Energy bounds for the spin-½ XXZ chain with Thue–Morse bonds

An infinite chain has spins Sₙ of length ½ (ħ = 1). A bond of type A adds SˣₙSˣₙ₊₁ + SʸₙSʸₙ₊₁ + 2 SᶻₙSᶻₙ₊₁ to H, and one of type B adds 0.5 (SˣₙSˣₙ₊₁ + SʸₙSʸₙ₊₁) + SᶻₙSᶻₙ₊₁. The letters are those of the infinite word that A → AB, B → BA generates. Bound the ground-state energy per site, e.

Bounds are rounded outwards (lower ones down, upper ones up). Gaps come from the printed bounds.

The word begins ABBABAABBAABABBABAABABBA. The letter counts transform by [[1, 1], [1, 1]], with leading eigenvalue 2, so A and B have frequencies 1/2 and 1/2. Counting longer words in the substituted ones gives theirs likewise. Share each term equally among the windows of three spins that hold it. H is the sum of the windows' operators, so e is at least the mean of their lowest levels.

bonds | frequency | operator | lowest level
AA | 1/6 | 0.5 (Sˣ₁Sˣ₂ + Sʸ₁Sʸ₂) + Sᶻ₁Sᶻ₂ + 0.5 (Sˣ₂Sˣ₃ + Sʸ₂Sʸ₃) + Sᶻ₂Sᶻ₃ | −(1 + √3)/4 ≈ −0.68301
AB | 1/3 | 0.5 (Sˣ₁Sˣ₂ + Sʸ₁Sʸ₂) + Sᶻ₁Sᶻ₂ + 0.25 (Sˣ₂Sˣ₃ + Sʸ₂Sʸ₃) + 0.5 Sᶻ₂Sᶻ₃ | −(3 + √33)/16 ≈ −0.54654
BA | 1/3 | 0.25 (Sˣ₁Sˣ₂ + Sʸ₁Sʸ₂) + 0.5 Sᶻ₁Sᶻ₂ + 0.5 (Sˣ₂Sˣ₃ + Sʸ₂Sʸ₃) + Sᶻ₂Sᶻ₃ | −(3 + √33)/16 ≈ −0.54654
BB | 1/6 | 0.25 (Sˣ₁Sˣ₂ + Sʸ₁Sʸ₂) + 0.5 Sᶻ₁Sᶻ₂ + 0.25 (Sˣ₂Sˣ₃ + Sʸ₂Sʸ₃) + 0.5 Sᶻ₂Sᶻ₃ | −(1 + √3)/8 ≈ −0.34151

So e ≥ −0.5352.

On four spins equal shares give −0.5574. Shares may depend on the word, if they still add up along the chain. These optimized and rounded ones do better:

bonds | frequency | operator | lowest level
AAB | 1/6 | 0.3 (Sˣ₁Sˣ₂ + Sʸ₁Sʸ₂) + 0.7 Sᶻ₁Sᶻ₂ + 0.5 (Sˣ₂Sˣ₃ + Sʸ₂Sʸ₃) + 0.9 Sᶻ₂Sᶻ₃ + 0.1 (Sˣ₃Sˣ₄ + Sʸ₃Sʸ₄) + 0.3 Sᶻ₃Sᶻ₄ | −0.6352
ABA | 1/6 | 0.2 (Sˣ₁Sˣ₂ + Sʸ₁Sʸ₂) + 0.4 Sᶻ₁Sᶻ₂ + 0.3 (Sˣ₂Sˣ₃ + Sʸ₂Sʸ₃) + 0.4 Sᶻ₂Sᶻ₃ + 0.2 (Sˣ₃Sˣ₄ + Sʸ₃Sʸ₄) + 0.4 Sᶻ₃Sᶻ₄ | −0.4537
ABB | 1/6 | 0.2 (Sˣ₁Sˣ₂ + Sʸ₁Sʸ₂) + 0.4 Sᶻ₁Sᶻ₂ + 0.3 (Sˣ₂Sˣ₃ + Sʸ₂Sʸ₃) + 0.5 Sᶻ₂Sᶻ₃ + 0.1 (Sˣ₃Sˣ₄ + Sʸ₃Sʸ₄) + 0.2 Sᶻ₃Sᶻ₄ | −0.3907
BAA | 1/6 | 0.1 (Sˣ₁Sˣ₂ + Sʸ₁Sʸ₂) + 0.3 Sᶻ₁Sᶻ₂ + 0.5 (Sˣ₂Sˣ₃ + Sʸ₂Sʸ₃) + 0.9 Sᶻ₂Sᶻ₃ + 0.3 (Sˣ₃Sˣ₄ + Sʸ₃Sʸ₄) + 0.7 Sᶻ₃Sᶻ₄ | −0.6352
BAB | 1/6 | 0.1 (Sˣ₁Sˣ₂ + Sʸ₁Sʸ₂) + 0.3 Sᶻ₁Sᶻ₂ + 0.6 (Sˣ₂Sˣ₃ + Sʸ₂Sʸ₃) + 1.2 Sᶻ₂Sᶻ₃ + 0.1 (Sˣ₃Sˣ₄ + Sʸ₃Sʸ₄) + 0.3 Sᶻ₃Sᶻ₄ | −0.6446
BBA | 1/6 | 0.1 (Sˣ₁Sˣ₂ + Sʸ₁Sʸ₂) + 0.2 Sᶻ₁Sᶻ₂ + 0.3 (Sˣ₂Sˣ₃ + Sʸ₂Sʸ₃) + 0.5 Sᶻ₂Sᶻ₃ + 0.2 (Sˣ₃Sˣ₄ + Sʸ₃Sʸ₄) + 0.4 Sᶻ₃Sᶻ₄ | −0.3907

So e ≥ −0.5251.

From above, cut the chain into blocks in symmetrized ground states, so that cut bonds average to zero. For example, open blocks have ground energies −1.000 for A, −0.500 for B, −1.750 for AAB, −2.045 for ABA, −1.561 for ABB and −1.366 for BAB. Optimized cuts give e ≤ −0.37499 for blocks of up to 2 spins, −0.434 for 4, −0.454 for 6, −0.459 for 8, −0.463 for 10, −0.466 for 12 and −0.467 for 14. With up to six, the main blocks are BABAA (50% of the spins), ABBAA (25%) and BAABA (12%). After 10 substitutions A and B become blocks of 1024 and 1024 spins that tile the chain with the frequencies of A and B. On them, matrix-product states of bond dimension 16 have energies of at most −488.73 and −488.92, so the mean energy over the mean length gives e ≤ −0.477.

In the optimized lower bounds below, each window may pass to the next any operator on their common spins, which can beat the shares printed above. A gap is the distance to −0.477, as a fraction of |e| ≈ 0.477.

spins | words | equal shares | gap | optimized | gap | time
3 | 4 | −0.5352 | 12% | −0.5352 | 12% | 0.1 s
4 | 6 | −0.5574 | 17% | −0.524 | 9.9% | 0.3 s
5 | 10 | −0.515 | 8.0% | −0.496 | 4.0% | 0.9 s
6 | 12 | −0.523 | 9.6% | −0.495 | 3.8% | 2 s

Hence −0.495 ≤ e ≤ −0.477. The lower bound comes from the optimized windows of six spins in this table, by a separate certificate that is not printed.